³⁷Ar in the s1/2–d3/2 shell model with a surface delta force, spin 1/2

³⁷Ar is modelled as four protons and five neutrons outside an inert ²⁸Si core, in the finite basis of the orbits 1s1/2 and 0d3/2 at ε = 0 and 1.3 MeV. They interact only through the surface delta force −4πA δ(Ω₁₂), with all radial integrals set to 1 and A = 0.7 MeV for pairs of isospin 0 and 0.5 MeV for isospin 1. Bound E, the lowest of the 6 levels with spin I = 1/2.

After allowing for any numerical error, bounds are rounded outwards (lower ones down, upper ones up). Gaps come from the printed numbers, and each set of other percentages is rounded to sum to 100%, counting any unlisted rest.

Diagonal elements of the interaction V, in MeV:
s1/2–s1/2, J = 0, 1: −0.50, −0.70
s1/2–d3/2, J = 1, 2: −1.40, −0.84 (T = 0) and 0, −0.40 (T = 1)
d3/2–d3/2, J = 0…3: −1.00, −0.84, −0.20, −0.84
Between J = 0 pairs in s1/2, d3/2, V ≈ [−0.50, −0.71; −0.71, −1.00].

Average over all determinants of protons (s1/2)² (d3/2)², neutrons (s1/2)² (d3/2)³. Pair counts times means of the unrounded V, isospin 0 then 1, are 3·(−0.700) + 3·(−0.500) for s1/2–s1/2, 5·(−1.050) + 15·(−0.250) for s1/2–d3/2 and 3.75·(−0.840) + 6.25·(−0.333) for d3/2–d3/2. With Σε = 6.5, this centroid, taken without regard to spin, is −11.33.

H is the sum over 36 pairs of V + (ε₁ + ε₂)/8, whose lowest eigenvalues, with their (J, T), are at least −1.888 (1, 0), −1.301 (0, 1), −0.796 (1, 0) and −0.678 (2, 0). So E ≥ 36·(−1.888) ≥ −67.97. By Sasaki's bound one pair state holds at most (9 − 1)/2 = 4 pairs, so filling the multiplets gives E ≥ 12·(−1.888) + 12·(−1.301) + 12·(−0.796) ≥ −47.82.

Minimizing ⟨H⟩ over two-body density matrices that obey necessary conditions gives a lower bound. Coupled to good angular momentum, the matrix has 15 entries, with ⟨I²⟩ = 3/4 and ⟨T²⟩ ≥ 3/4. D, Q and G require ⟨O†O⟩ ≥ 0 for O = aa, a†a† and a†a, and T1 and T2 require ⟨O†O + OO†⟩ ≥ 0 for a†a†a† and a†a†a, in blocks labelled by the rank and isospin of O. Where a row's optimum clearly violates a block not yet imposed, one is named.
conditions | blocks, largest size | E ≥ | gap | violated eigenvalue | time
D | 6, 3 | −34.21 | 1647% | G(1, 0): −7.7 | 20 ms
DQ | 12, 3 | −13.46 | 63% | G(1, 0): −0.067 | 20 ms
DG | 14, 4 | −14.24 | 122% | Q(1, 0): −0.15 | 30 ms
DQG | 20, 4 | −13.20 | 43% | – | 40 ms
+T1 | 27, 5 | −13.20 | 43% | – | 50 ms
+T2 | 36, 17 | −13.20 | 43% | – | 80 ms
From above, diagonalization (21 states, 20 ms) gives −12.64. So −13.20 ≤ E ≤ −12.64 MeV, with the lower bound from the DQG row, whose own certificate isn't printed. Gaps to that upper bound are shares of 1.31 MeV, the trial state's gain below the centroid.

In the trial state, the DQG certificate's squares make up its gap of 0.56 MeV (G 71%, Q 29%). Of its 8 G blocks, this matters most. Listed, from unrounded values, are the lowest eigenvalue at the DQ optimum, the MeV lost if the block is dropped, its squares' value in the trial state, and the main transitions in its leading square.
block | eigenvalue | loss | value | transitions
(1, 0) | −0.07 | 0.25 | 0.40 | 46% d3/2→d3/2, 26% d3/2→s1/2, 25% s1/2→s1/2

The orbits' occupations (uncertified), and the number of pairs in the fullest J = 0 isotriplet:
optimum | s1/2 | d3/2 | pairs
DQ | 3.61 | 5.39 | 3.01
DQG | 3.54 | 5.46 | 2.48
+T1 | 3.54 | 5.46 | 2.48
+T2 | 3.54 | 5.46 | 2.48
diagonalization | 3.43 | 5.57 | 2.19

The lowest level of each of these spins, with the same H, has these two lower bounds and upper bound:
I | DQG | +T2 | E ≤
1/2 | −13.20 | −13.20 | −12.64
3/2 | −13.05 | −13.03 | −12.89
5/2 | −12.49 | −12.45 | −11.40
7/2 | −11.47 | −11.43 | −11.41
These figures can't order I = 1/2 against I = 3/2. Above the I = 3/2 level, I = 7/2 lies at 1.46 to 1.62 and I = 5/2 lies at 0.44 to 1.63 MeV.